Ground state of 8 particles with the Coulomb repulsion 1/r on a sphere under gravity

8 identical classical particles lie on the sphere ρ² + z² = 1, each with the energy U = 10(1 + z) (ρ is the distance from the z axis). Each of the 28 pairs adds v = 1/r, with r the straight-line distance. Enclose the lowest energy E₀ over all configurations.

Bounds, including the cost of any other n, are rounded outwards (lower ones down, upper ones up). Gaps come from the printed bounds.

The tangent in r² at r = 1.51 gives v ≥ 0.99337 − 0.14523r² (rounded outwards). All points lie in a ball of squared radius 1, so Σ_pairs r² ≤ 64, while U ≥ 0, and E₀ ≥ 18.5.

The best of 600 numerical descents (point group C2v), with its particles grouped by place on the meridian, and with distances and energies from the unrounded positions:
particles | ρ | z | azimuths φ (°) | nearest r | ΣU | Σv within
6 | 0.62 to 0.7 | −0.79 to −0.71 | 0 57 114 180 237 294 | 0.57 to 0.64 | 15.711 | 16.281
2 | 0.25 | −0.968 | 147 327 | 0.501 | 0.637 | 1.998
Pairs between rows add 17.019. The total, verified and rounded up, gives E₀ ≤ 51.646.

Let K(x, x′) = Σ_m K_m(s, s′) cos m(φ − φ′), s being the place on the meridian. If each K_m is a positive semidefinite form in a few functions of s, then Σ_ij K, with i = j included, is a sum of squares. Subtracting it and sharing the one-body terms among the pairs gives E₀ ≥ 28 min [v − 2K(x, x′) + W(x) + W(x′)] with W = [U − K(x, x)]/7. With functions adapted to the trial configuration above, a semidefinite program picks K at sampled positions, and the minimum is then bounded rigorously on small cells that cover all positions. Its dual, the relaxed optimum, is a pair distribution that no configuration need have. The table gives its (uncertified) particle count and mean z in zones cut midway between the rows above. Gaps are relative to 8a|v′(a)| = 14.1, with a = 0.568 the median nearest distance.
functions for m = 0, 1, … | relaxed optimum | lower bound | gap | seconds
4 1 | 7.99 at −0.82, 0.01 at −0.93 | 46.75 | 35% | 3.9
5 2 1 | 5.09 at −0.75, 2.91 at −0.93 | 49.61 | 14% | 3.8
6 4 3 2 | 6.89 at −0.77, 1.11 at −1 | 51.138 | 3.6% | 5.6
8 6 5 4 3 1 | 6.48 at −0.76, 1.52 at −0.98 | 51.552 | 0.67% | 6.5
11 9 8 6 5 4 3 2 1 | 6.16 at −0.74, 1.84 at −0.97 | 51.625 | 0.15% | 9.2

A harmonic costs nothing on a thin ring where its own sum vanishes. On the trial's largest row, the unrounded angles give Σ_ij cos m(φ − φ′) = 0, 0.12, 0, 0.4, 0, 34, 0, 2.14 for m = 1 to 8. Most of the best kernel's gap of 0.021 is lost in passing from sampled positions to whole cells.

The number n of particles with z > cos(27π/32) ≈ −0.882 is 6 in the trial and 6.16 in the best kernel's relaxed optimum. Once n is fixed, pairs with two, one or no particles there can have separate minima. For n = 6 a new kernel gives 15 × 1.842591 + 12 × 1.844024 + 1 × 1.857432 ≥ 51.624. One more kernel is made for n = 0 to 5 together and one for n = 7 to 8 together (38 s in all), and each n takes the best bound from any kernel, the earlier ones included:
n | E, at least
0 to 3 | 51.933
4 | 51.810
5 | 51.695
6 | 51.625
7 | 51.681
8 | 51.819
Every ground state thus has n = 6, and any other n costs at least 0.035 more. In all, 51.625 ≤ E₀ ≤ 51.646, a gap of 0.15% against the tangent's 235%.